Effective mass along ∇x from the ground state's density, in a simple cubic lattice with space group P4̄3m

In the infinite continuum, H = −∇² + (∇²√ρ)/√ρ has ground state √ρ, where

ρ = 1 − 0.25 C₁ − 0.25 C₂
C₁ = cos x + cos y + cos z
C₂ = sin 2x sin y sin z + cyclic

For small k along ∇x the lowest band is φ|k|². Bound φ = m/m*, which is also a mean-field condensate's superfluid fraction at this density. “+ cyclic” adds the two images, under x → y → z → x, of all the terms before it in its sum.

Bounds are rounded outwards (lower ones down, upper ones up). Percentages come from the printed numbers.

For periodic u, the state √ρ exp(iκ(x + u)) has energy κ²J, where J = ⟨ρ|∇(x + u)|²⟩ is a mean over the cell. The best u is exact to order κ², so φ = min J. Subdividing the cell proves 0.08 ≤ ρ ≤ 1.92, so φ ≥ 0.08. By Cauchy–Schwarz, any conserved current also gives a lower bound. A uniform one gives φ ≥ 1/⟨1/ρ⟩ ≥ 0.82, and straight streamlines (Leggett) the mean of each line's harmonic mean, φ ≥ 0.92. At fixed x, ρ averages to 1 − 0.25 cos x, so the best u(x) gives the harmonic mean of that, φ ≤ 0.969.

Any u has a residual r = ∇·ρ∇(x + u), and correcting it would lower J by exactly ⟨r (−∇·ρ∇)⁻¹ r⟩. Replacing ρ there by its extremes puts the minimum between J − R/0.08 and J − R/1.92, where R = ⟨r (−∇²)⁻¹ r⟩. These 27 waves are needed, with −∇²f = tf:

wave | t | mean square
f₁ = sin x | 1 | 1/2
f₂ = cos 2x sin y sin z | 6 | 1/8
f₃ = cos x sin 2y sin z + cos x sin y sin 2z | 6 | 1/4
f₄ = sin x cos y + sin x cos z | 2 | 1/2
f₅ = cos x sin y sin z | 3 | 1/8
f₆ = sin 2x | 4 | 1/2
f₇ = sin 2y sin z + sin y sin 2z | 5 | 1/2
f₈ = sin 2x cos y cos z | 6 | 1/8
f₉ = sin x cos 2y cos z + sin x cos y cos 2z | 6 | 1/4
f₁₀ = sin 2x cos 2y + sin 2x cos 2z | 8 | 1/2
f₁₁ = cos 2x sin 2y sin z + cos 2x sin y sin 2z | 9 | 1/4
f₁₂ = cos x sin 2y sin 2z | 9 | 1/8
f₁₃ = sin 3x cos y + sin 3x cos z | 10 | 1/2
f₁₄ = sin x cos 3y + sin x cos 3z | 10 | 1/2
f₁₅ = cos 3x sin y sin z | 11 | 1/8
f₁₆ = cos x sin 3y sin z + cos x sin y sin 3z | 11 | 1/4
f₁₇ = sin 3x cos 2y cos z + sin 3x cos y cos 2z | 14 | 1/4
f₁₈ = sin 2x cos 3y cos z + sin 2x cos y cos 3z | 14 | 1/4
f₁₉ = sin x cos 3y cos 2z + sin x cos 2y cos 3z | 14 | 1/4
f₂₀ = sin 4x | 16 | 1/2
f₂₁ = sin 3x cos 3y + sin 3x cos 3z | 18 | 1/2
f₂₂ = sin 4x cos 2y + sin 4x cos 2z | 20 | 1/2
f₂₃ = sin 2x cos 4y + sin 2x cos 4z | 20 | 1/2
f₂₄ = sin 3x cos 3y cos 2z + sin 3x cos 2y cos 3z | 22 | 1/4
f₂₅ = sin 2x cos 3y cos 3z | 22 | 1/8
f₂₆ = sin 4x cos 2y cos 2z | 24 | 1/8
f₂₇ = sin 2x cos 4y cos 2z + sin 2x cos 2y cos 4z | 24 | 1/4

∇x·∇C₁ = −f₁ and ∇x·∇C₂ = 2 f₂ + f₃. So u = 0 has r = 0.25 f₁ − 0.5 f₂ − 0.25 f₃ and R = 0.25²×(1/2)/1 + 0.5²×(1/8)/6 + 0.25²×(1/4)/6 ≈ 0.03906, giving 0.511 ≤ φ ≤ 0.980, which gains nothing from below. Next vary u in f₁, f₂ and f₃.

−∇·(C₁∇f₁) = f₄ + f₆
−∇·(C₂∇f₁) = −(1/2) f₅ − f₁₁ − (3/2) f₁₅
−∇·(C₁∇f₂) = 2 f₅ + (7/2) f₁₁ + 4 f₁₅
−∇·(C₂∇f₂) = −(1/8) f₄ + (3/8) f₉ + (5/8) f₁₃ + (5/8) f₁₄ − (7/8) f₁₇ − (7/8) f₁₉ + f₂₀ − (9/8) f₂₁ − (5/4) f₂₂ + (11/8) f₂₄ + (3/2) f₂₆
−∇·(C₁∇f₃) = 4 f₅ + (5/2) f₇ + (7/2) f₁₁ + 7 f₁₂ + 4 f₁₆
−∇·(C₂∇f₃) = (1/8) f₄ + (1/2) f₆ + (3/4) f₈ − (3/8) f₉ − (1/2) f₁₀ + (5/8) f₁₃ − (5/8) f₁₄ − (7/8) f₁₇ − (7/4) f₁₈ + (7/8) f₁₉ − (9/8) f₂₁ − (5/4) f₂₃ + (11/8) f₂₄ + (11/4) f₂₅ + (3/2) f₂₇

With coefficients c₁, c₂ and c₃, J = 1 − 0.25 c₁ + 0.125 c₂ + 0.125 c₃ + 0.5 c₁² + 0.75 c₂² + 1.5 c₃². Near its minimum, u = 0.25 f₁ − 0.08 f₂ − 0.04 f₃ has J ≈ 0.9610 and
r = −0.02 f₂ − 0.01 f₃ + 0.06375 f₄ − 0.11125 f₅ + 0.0575 f₆ − 0.025 f₇ − 0.0075 f₈ − 0.00375 f₉ + 0.005 f₁₀ − 0.1675 f₁₁ − 0.07 f₁₂ − 0.01875 f₁₃ − 0.00625 f₁₄ − 0.17375 f₁₅ − 0.04 f₁₆ + 0.02625 f₁₇ + 0.0175 f₁₈ + 0.00875 f₁₉ − 0.02 f₂₀ + 0.03375 f₂₁ + 0.025 f₂₂ + 0.0125 f₂₃ − 0.04125 f₂₄ − 0.0275 f₂₅ − 0.03 f₂₆ − 0.015 f₂₇.
Then R ≈ 0.00338 (its largest parts being 30% from f₄, 23% from f₁₁ and 15% from f₅), so 0.918 ≤ φ ≤ 0.960. The best u has the symmetry of ∇x·∇ρ, and all such waves up to a cutoff give:

symmetrized waves in u | J ≤ | φ ≥ | φ ≤ | width/(1 − φ) | time
13 with t ≤ 6 | 0.959 | 0.937 | 0.958 | 48% | 6 ms
29 with t ≤ 12 | 0.9569 | 0.9513 | 0.9567 | 12% | 1 ms
65 with t ≤ 21 | 0.9564 | 0.9548 | 0.9564 | 3.6% | 7 ms
148 with t ≤ 38 | 0.95618 | 0.95591 | 0.95617 | 0.59% | 18 ms
326 with t ≤ 67 | 0.956135 | 0.956107 | 0.956134 | 0.062% | 30 ms
516 with t ≤ 91 | 0.9561310 | 0.9561236 | 0.9561307 | 0.016% | 27 ms

So 1.0458821 ≤ m*/m ≤ 1.0458899. Second order in ρ − 1 gives 1 − 0.03906, which is provably too high, by about 11% of 1 − φ.

Changing the modulation gives:

ρ | second order | certified φ
1 − 0.125 C₁ − 0.125 C₂ | 0.9902 | [0.9900, 0.9901]
1 − 0.25 C₂ | 0.9922 | [0.9920, 0.9921]
1 − 0.25 C₁ | 0.9688 | [0.9670, 0.9671]